The three lowest ³Pᵉ levels of He, with all forces screened at κ = 0.01

Two electrons move in continuous space around a fixed nucleus of charge 2. In atomic units,
H = p₁²/2 + p₂²/2 − 2exp(−0.01r₁)/r₁ − 2exp(−0.01r₂)/r₂ + exp(−0.01r₁₂)/r₁₂.
The ³Pᵉ sector has L = 1, even parity and antisymmetry in the positions of 1 and 2. It has no s orbitals, so its continuum starts at E∞, the screened 2p energy of He⁺. Enclose its lowest levels E₁ ≤ E₂ ≤ E₃, relative to the binding energies Bₖ = E∞ − Eₖ, taking the bound on E₄ from a homotopy.

Bounds and the final ranges are rounded outwards (lower ends down, upper ends up), but Ritz values along the path to the nearest. Gaps, shortfalls and margins come from the printed numbers, unless stated otherwise.

The start. Dropping exp(−0.01r₁₂)/r₁₂ leaves H(0), two electrons in −2exp(−0.01r)/r. Counting nodes in interval arithmetic gives −0.48024755768 ≤ E∞ ≤ −0.48024755761. Every other orbital with l ≥ 1 lies above −0.21, and twice that exceeds E∞, so below E∞ one electron stays in 2p. Screening raises a level by between 0 and 0.02:
orbital | Coulomb | screened ≥ | Coulomb + 0.02
2p | −0.50000000 | −0.48024756 | −0.48000000
3p | −0.22222222 | −0.20283424 | −0.20222222
4p | −0.12500000 | −0.10610551 | −0.10500000
5p | −0.08000000 | −0.06171441 | −0.06000000
6p | −0.05555556 | −0.03798198 | −0.03555556
7p | −0.04081633 | −0.02404241 | −0.02081633
8p | −0.03125000 | −0.01534701 | −0.01125000
9p | −0.02469136 | −0.00972012 | −0.00469136
10p | −0.02000000 | −0.00600375 | 0
11p | −0.01652893 | −0.00354425 | 0.00347107
Adding E∞, the lowest ³Pᵉ levels of H(0) are at least −0.96050 (2p²), −0.68309 (2p3p), −0.58636 (2p4p), −0.54197 (2p5p), −0.51823 (2p6p), −0.50429 (2p7p), −0.49560 (2p8p), −0.48997 (2p9p), −0.48626 (2p10p) and −0.48380 (2p11p).

The homotopy. H(t) = H(0) + t exp(−0.01r₁₂)/r₁₂ increases with t, so a lower bound on a level holds for all later t. Each step picks a t at which level j is still under the known bound ρ on level j + 1, and bounds level j by Temple's inequality, Eⱼ ≥ ⟨H⟩ − σ²/(ρ − ⟨H⟩), for a function of 117 terms with variance σ². It starts from H(0)'s level 10, and rounds each bound down:
t | known | ⟨H(t)⟩ | σ² | new
0.265 | E₁₀ ≥ −0.4838 | −0.483920 | 1.38e-8 | E₉ ≥ −0.48404
0.5 | E₉ ≥ −0.48404 | −0.484187 | 2.69e-8 | E₈ ≥ −0.48437
0.715 | E₈ ≥ −0.48437 | −0.484560 | 3.06e-8 | E₇ ≥ −0.48473
0.925 | E₇ ≥ −0.48473 | −0.484913 | 2.71e-8 | E₆ ≥ −0.48507
1 | E₆ ≥ −0.48507 | −0.487493 | 3.58e-8 | E₅ ≥ −0.48751
1 | E₅ ≥ −0.48751 | −0.493352 | 3.66e-6 | E₄ ≥ −0.49398
So the index falls from 10 to 4, and that level's Ritz value at t = 1 is −0.49397.

The lowest Ritz values along the path, in the homotopy's space of 117 terms:
t | E₁ | E₂ | E₃ | E₄ | E₅
0 | −0.96050 | −0.68308 | −0.58635 | −0.54196 | −0.51823
0.25 | −0.88339 | −0.63967 | −0.56220 | −0.52704 | −0.50844
0.5 | −0.81112 | −0.60099 | −0.54080 | −0.51399 | −0.50001
0.75 | −0.74363 | −0.56723 | −0.52234 | −0.50292 | −0.49300
1 | −0.68088 | −0.53854 | −0.50704 | −0.49397 | −0.48749

Temple and Lehmann. Take the bound on E₄ as ρ = −0.49398. No level lies between E₃ and ρ, so (H − E₃)(H + 0.49398) ≥ 0. Any ψ with ⟨H⟩ < −0.49398 and variance σ² then gives E₃ ≥ ⟨H⟩ − σ²/(−0.49398 − ⟨H⟩). Temple's bound uses the third Rayleigh–Ritz function, and Lehmann's the function that maximizes the right-hand side, among
ψ = AP(Ω) exp(−r₁ − 0.19r₂) + AP(Ω − 2) exp(−1.5r₁ − 1.5r₂) − (1 ↔ 2),
where wⱼ = xⱼ + iyⱼ, A = w₁z₂ − z₁w₂, and each P(n) is any polynomial of degree n in r₁, r₂, r₁₂ (absent for n < 0). The table gives the Ritz upper bound, that function's variance, the two lower bounds, and the gap from Lehmann to Ritz.
Ω | terms | Ritz | σ² | Temple | Lehmann | gap/B₃ | seconds
1 | 4 | −0.209 | 0.0420 | – | – | – | 0.1
2 | 11 | −0.5013 | 4.62e-4 | −0.565 | −0.5102 | 0.33 | 0.3
3 | 23 | −0.5050 | 8.55e-4 | −0.583 | −0.5074 | 0.090 | 0.5
4 | 42 | −0.50663 | 3.91e-4 | −0.538 | −0.50711 | 0.018 | 1
5 | 69 | −0.506990 | 8.09e-5 | −0.5133 | −0.507074 | 0.0031 | 2
6 | 106 | −0.507038 | 1.177e-5 | −0.50794 | −0.507061 | 8.6e-4 | 4
7 | 154 | −0.507043 | 1.47e-6 | −0.50716 | −0.507054 | 4.1e-4 | 7
Up to Ω = 1 the Ritz value exceeds −0.49398, so no lower bound is given. At Ω = 3, by the unrounded values, Lehmann gives up about 0.0068 in ⟨H⟩ to cut σ² from 8.55e-4 to 3.88e-5. Interval arithmetic certifies −0.507054 ≤ E₃ ≤ −0.507043, and the upper bound gives the scale B₃ ≈ 0.02680.

A certificate of 10 terms:
ψ = (1 − 0.758r₂ − 0.0863r₁₂ + 0.134r₂² + 0.0203r₂r₁₂ − 0.00605r₂³ − 0.00111r₂²r₁₂ + 0.0000301r₂⁴ − 0.000000372r₁r₂²r₁₂ + 0.00000628r₂²r₁₂²) A exp(−r₁ − 0.19r₂) − (1 ↔ 2)
has ⟨H⟩ ≈ −0.498389 and σ² ≈ 3.91e-5. Subtracting 3.91e-5/0.004409 gives E₃ ≥ −0.50726, which is 0.0081 B₃ short of the upper bound. Refitting without each term in turn, with unrounded coefficients, multiplies the shortfall by 1.3, 1.8, 1.4, 2.8, 1.5, 2.9, 1.4, 1.3, 1.0, 1.2.

Where the slack in E₃ is. By quadrature, each range of the larger distance holds these shares of the Ritz function's probability and variance:
max(r₁, r₂) | probability at Ω = 6 | σ² at Ω = 3 | σ² at Ω = 6
below 1 | < 0.1% | 40.7% | 53.8%
1 to 5 | 2.9% | 49.5% | 31.9%
5 to 20 | 41.2% | 7.5% | 10.4%
20 to 50 | 55.9% | 2.0% | 3.0%
above 50 | < 0.1% | 0.3% | 0.9%

Level 2. The lower bound on E₃, rounded down, now serves as ρ = −0.5071, with
ψ = AP(Ω) exp(−r₁ − 0.56r₂) + AP(Ω − 2) exp(−1.5r₁ − 1.5r₂) − (1 ↔ 2).
Ω | terms | Ritz | σ² | Temple | Lehmann | gap/B₂ | seconds
1 | 4 | −0.51664 | 0.00811 | −1.37 | −0.69 | 3.0 | 0.09
2 | 11 | −0.53666 | 7.08e-4 | −0.561 | −0.5443 | 0.13 | 0.3
3 | 23 | −0.53832 | 1.58e-4 | −0.5434 | −0.53906 | 0.013 | 0.6
4 | 42 | −0.538529 | 1.33e-5 | −0.53896 | −0.538584 | 9.4e-4 | 1
5 | 69 | −0.5385424 | 1.21e-6 | −0.538581 | −0.5385465 | 7.0e-5 | 2
6 | 106 | −0.53854321 | 7.23e-8 | −0.5385456 | −0.53854352 | 5.3e-6 | 4
7 | 154 | −0.538543257 | 5.40e-9 | −0.53854343 | −0.538543309 | 8.9e-7 | 7
At Ω = 2, by the unrounded values, Lehmann gives up about 7.1e-4 in ⟨H⟩ to cut σ² from 7.08e-4 to 2.40e-4. So −0.538543309 ≤ E₂ ≤ −0.538543257, and the upper bound gives the scale B₂ ≈ 0.05830.

A certificate of 9 terms:
ψ = (1 − 0.068r₁ + 0.19r₁₂ − 0.038r₂² − 0.046r₂r₁₂ − 0.00048r₂⁴ + 0.00008r₁r₂³) A exp(−r₁ − 0.56r₂) + (0.99 + 0.4r₂r₁₂) A exp(−1.5r₁ − 1.5r₂) − (1 ↔ 2)
has ⟨H⟩ ≈ −0.53817 and σ² ≈ 9.91e-5. Subtracting 9.91e-5/0.03107 gives E₂ ≥ −0.5414, which is 0.049 B₂ short of the upper bound. Refitted without each term in turn, the shortfall grows by factors of 6.5, 1.8, 3.6, 2.4, 3.9, 2.9, 1.1, 2.3, 1.5.

What mattered for E₂. With the space at Ω = 6 restricted in one way at a time, the unrounded bounds lie this far from the unrounded Ritz value at Ω = 7, in units of B₂:
restriction | terms | Ritz above | Lehmann below
full space | 106 | 6.5e-7 | 4.4e-6
without exp(−1.5r₁ − 1.5r₂) | 84 | 3.9e-6 | 2.7e-4
no r₁₂ in P | 37 | 0.019 | 0.081
even powers of r₁₂ in P | 64 | 2.6e-4 | 0.026
P linear in r₁₂ | 64 | 2.7e-5 | 0.0022
P quadratic in r₁₂ | 83 | 8.6e-7 | 5.4e-5

Level 1. The lower bound on E₂, rounded down, now serves as ρ = −0.539, with
ψ = AP(Ω) exp(−r₁ − r₂) + AP(Ω − 2) exp(−2.2r₁ − 2.2r₂) − (1 ↔ 2).
Ω | terms | Ritz | σ² | Temple | Lehmann | gap/B₁ | seconds
0 | 1 | −0.64 | 0.0257 | −0.90 | −0.90 | 1.3 | 0.05
1 | 3 | −0.676 | 0.00357 | −0.703 | −0.690 | 0.070 | 0.1
2 | 8 | −0.68055 | 4.19e-4 | −0.6836 | −0.68147 | 0.0046 | 0.3
3 | 16 | −0.6808477 | 5.57e-5 | −0.68125 | −0.680942 | 4.7e-4 | 0.7
5 | 47 | −0.68088057 | 7.05e-7 | −0.6808856 | −0.6808819 | 6.6e-6 | 2
7 | 104 | −0.68088072547 | 3.484e-9 | −0.680880751 | −0.680880736 | 5.2e-8 | 5
So −0.680880736 ≤ E₁ ≤ −0.68088072547, and the upper bound gives the scale B₁ ≈ 0.2006.

A certificate of 8 terms:
ψ = (1 + 0.225r₁₂ + 0.0822r₂² − 0.011r₁r₂ − 0.00601r₁₂² + 0.00929r₂³ − 0.0175r₁r₂² + 0.0122r₁r₂r₁₂) A exp(−r₁ − r₂) − (1 ↔ 2)
has ⟨H⟩ ≈ −0.680700 and σ² ≈ 4.43e-5. Subtracting 4.43e-5/0.1417 gives E₁ ≥ −0.68102, which is 6.9e-4 B₁ short of the upper bound. Refitted without each term in turn, the shortfall grows by factors of 280, 69, 7.9, 1.3, 2.1, 3.0, 9.2, 15.

Uncertified moments of three trial functions for E₁, where a cusp is the mean logarithmic slope of ψ/A at contact:
function | Ritz, Ω = 2 | Lehmann, Ω = 2 | Ritz, Ω = 7
⟨r₁⟩ = ⟨r₂⟩ | 3.061 | 2.989 | 3.091
⟨r₁₂⟩ | 4.624 | 4.501 | 4.678
⟨1/r₁₂⟩ | 0.2530 | 0.2593 | 0.2513
cusp in r₁ (Kato's value: −1) | −1.023 | −1.013 | −0.9997
cusp in r₁₂ (Kato's value: 0.25) | 0.188 | 0.225 | 0.250

What the starting level buys:
start at t = 0 | steps in t | E₄ ≥ | margin over E₃'s upper bound, in B₃
E₄ ≥ −0.54197 | none | −0.54197 | too low
E₅ ≥ −0.51823 | 0.405 | −0.51908 | too low
E₆ ≥ −0.50429 | 0.36, 0.69 | −0.50571 | 0.050
E₇ ≥ −0.4956 | 0.325, 0.62, 0.91 | −0.49734 | 0.36
E₈ ≥ −0.48997 | 0.3, 0.57, 0.83, 1 | −0.494 | 0.49
E₉ ≥ −0.48626 | 0.28, 0.53, 0.765, 0.995, 1 | −0.49399 | 0.49
E₁₀ ≥ −0.4838 | 0.265, 0.5, 0.715, 0.925, 1, 1 | −0.49398 | 0.49

What follows. One unit of energy is about 27.211 eV, and the approximate values come from the lower ends. The last 2 columns show how far each lower bound falls short of the best upper one, divided by that level's scale.
k | Bₖ | ≈ Bₖ in eV | H(0) | Lehmann
1 | 0.20063316779 to 0.20063317839 | 5.46 | 1.4 | 5.2e-8
2 | 0.058295699 to 0.058295752 | 1.59 | 2.5 | 8.9e-7
3 | 0.026795 to 0.026807 | 0.729 | 3.0 | 4.1e-4
The fourth ³Pᵉ level is bound by at most 0.014.